Contact forces on a line: energy bounds for AAABC with masses 1 : 1 : 1

Particles on a continuous line, at zero total momentum, have H = Σpᵢ²/2mᵢ − Σgᵢⱼ δ(xᵢ − xⱼ), with ħ = 1, masses m_A = 1, m_B = 1 and m_C = 1, and couplings g_AA = −1, g_AB = 4, g_AC = 1 and g_BC = 1. Like particles are bosons. Bound the bottom E of the spectrum of AAABC, and test its stability.

Bounds given as decimals are rounded outwards (lower ones down, upper ones up), and decimal values of ε down. Percentages come from the printed numbers.

Pairs. If the kinetic energy is shared out as Σaᵢⱼpᵢⱼ², with pᵢⱼ conjugate to xᵢ − xⱼ, each attractive pair contributes at least −g²/4a. With μ the reduced mass, the naive a = 1/(8μ) drops the pairs' overall motion, and Hall and Post's a = (mᵢ + mⱼ)/(2μΣm) does not. Their optimized version also mixes spectators' momenta into each pᵢⱼ (particles are numbered alphabetically). Percentages are gaps to the best upper bound, relative to its size.
The attractive pairs AB, AC and BC get a = (1/4, 1/4, 1/4) and E ≥ 3 × (−16) + 3 × (−1) − 1 = −52 (318%), or a = (2/5, 2/5, 2/5) and E ≥ 3 × (−10) + 3 × (−5/8) − 5/8 = −65/2 (161%). With p₁₄ = (p₁ − p₄)/2 − (11/46)(p₂ + p₃) − (3/23)p₅, p₁₅ = (p₁ − p₅)/2 + (9/86)(p₂ + p₃) + (7/43)p₄ and p₄₅ = (p₄ − p₅)/2 + (10/37)(p₁ + p₂ + p₃), the shares can be a = (0.83749, 0.27135, 0.29923), rounded down, and E ≥ −17.93 (44%).

Orderings. Cut space into the orderings of the particles, and split each contact's g into shares y and y′ for the two orderings that meet there. In one ordering, give the particles numbers u that step up by y from left to right. Completing the squares |∂ᵢΨ + 2mᵢuᵢΨ|², with Σmu shifted to 0, absorbs those shares and leaves the energy ε = −2[Σmu² − (Σmu)²/Σm], so E ≥ min ε. One choice is y = g/2. Another is Barta's, 2mᵢuᵢ = −∂ᵢ ln ψ for ψ = exp(−Σκᵢⱼ|xᵢ − xⱼ|) with κ = μg, and then ε is ψ's local energy. Mirror images are counted together.
Here κ = −1/2 (AA), 2 (AB), 1/2 (AC) and 1/2 (BC).
ordering | ε for y = g/2 | 2mu from ψ | its ε
AAABC | −43/5 | −3/2, −5/2, −7/2, 11/2, 2 | −55/2
AAACB | −7/5 | −3/2, −5/2, −7/2, 1, 13/2 | −32
AABAC | −163/5 | −3/2, −5/2, 3/2, 1/2, 2 | −15/2
AABCA | −67/5 | −3/2, −5/2, 3/2, 1, 3/2 | −7
AACAB | −11 | −3/2, −5/2, 0, −5/2, 13/2 | −57/2
AACBA | −11 | −3/2, −5/2, 0, 5/2, 3/2 | −17/2
ABAAC | −118/5 | −3/2, −5/2, 3/2, 1/2, 2 | −15/2
ABACA | −172/5 | −3/2, −5/2, 3/2, 1, 3/2 | −7
ACAAB | −37/5 | −3/2, −1, −3/2, −5/2, 13/2 | −27
BAAAC | −23/5 | −13/2, 5/2, 3/2, 1/2, 2 | −55/2
Halving is limited by ABACA, where u = (0, 2, 4, 9/2, 5) and E ≥ −2[261/4 − (31/2)²/5] = −172/5 (177%). Barta's choice is limited by AAACB, and gives E ≥ −32 (157%).

Best shares. Maximizing min ε, with y + y′ ≥ g at each contact, is a convex problem, whose solution is rounded here. The last column compares its multipliers with the orderings' probabilities in the best one-term trial state, each rounded so that they add up to 1.
ordering | y | ε | probability
AAABC | −0.5, −0.5, 3.15, −0.86 | −13.57 | 0.117 / 0.079
AAACB | −0.5, −0.5, 1.52, 1.86 | −13.59 | 0.050 / 0.032
AABAC | −0.5, 1.89, 0.85, 0.15 | −13.64 | 0.129 / 0.152
AABCA | −0.5, 2.24, −0.01, 0.85 | −13.54 | 0.112 / 0.146
AACAB | −0.5, 0.85, −0.52, 2.93 | −13.66 | 0.074 / 0.047
AACBA | −0.5, 1.16, 1.01, 1.07 | −13.62 | 0.091 / 0.110
ABAAC | 0.74, 2.11, −0.5, 0.47 | −13.60 | 0.127 / 0.156
ABACA | 0.91, 1.76, −0.16, 0.53 | −13.66 | 0.112 / 0.149
ACAAB | 0.33, 0.15, −0.5, 3.09 | −13.57 | 0.089 / 0.063
BAAAC | 3.26, −0.5, −0.5, 0.67 | −13.61 | 0.099 / 0.066
So E ≥ −13.66, and with six decimals in y, E ≥ −13.61 (9.5%, 0.09 s).

Upper bounds. The state exp(−Σ c × gap between neighbours) is continuous if each rate c depends only on the two groups that the gap separates, and an ordering then has weight Π1/c, as does its mirror image.
Barta's ψ has c = 3/2 (A|AABC), 13/2 (B|AAAC), 2 (C|AAAB), 4 (AA|ABC), 4 (AB|AAC), 5/2 (AC|AAB) and 15/2 (BC|AAA), and the weighted mean of its ε gives E ≤ −11. Rates (2.3, 5.4, 2.2, 4.6, 4.5, 3.4, 6.6) give −12.22, and a sum of six such terms gives −12.43 (3.6 s).

Result. The same method bounds the fragments, whose energies are the break-up thresholds. For the whole cluster, −13.61 ≤ E ≤ −12.43. The thresholds obey E(AAAB) ≥ −10.92, E(AABC) ≥ −9.59, E(AAB) + E(AC) ≥ −7.95 and E(ABC) + E(AA) ≥ −5.03, and the rest are no lower than the last, so AAABC is stable by at least 1.5.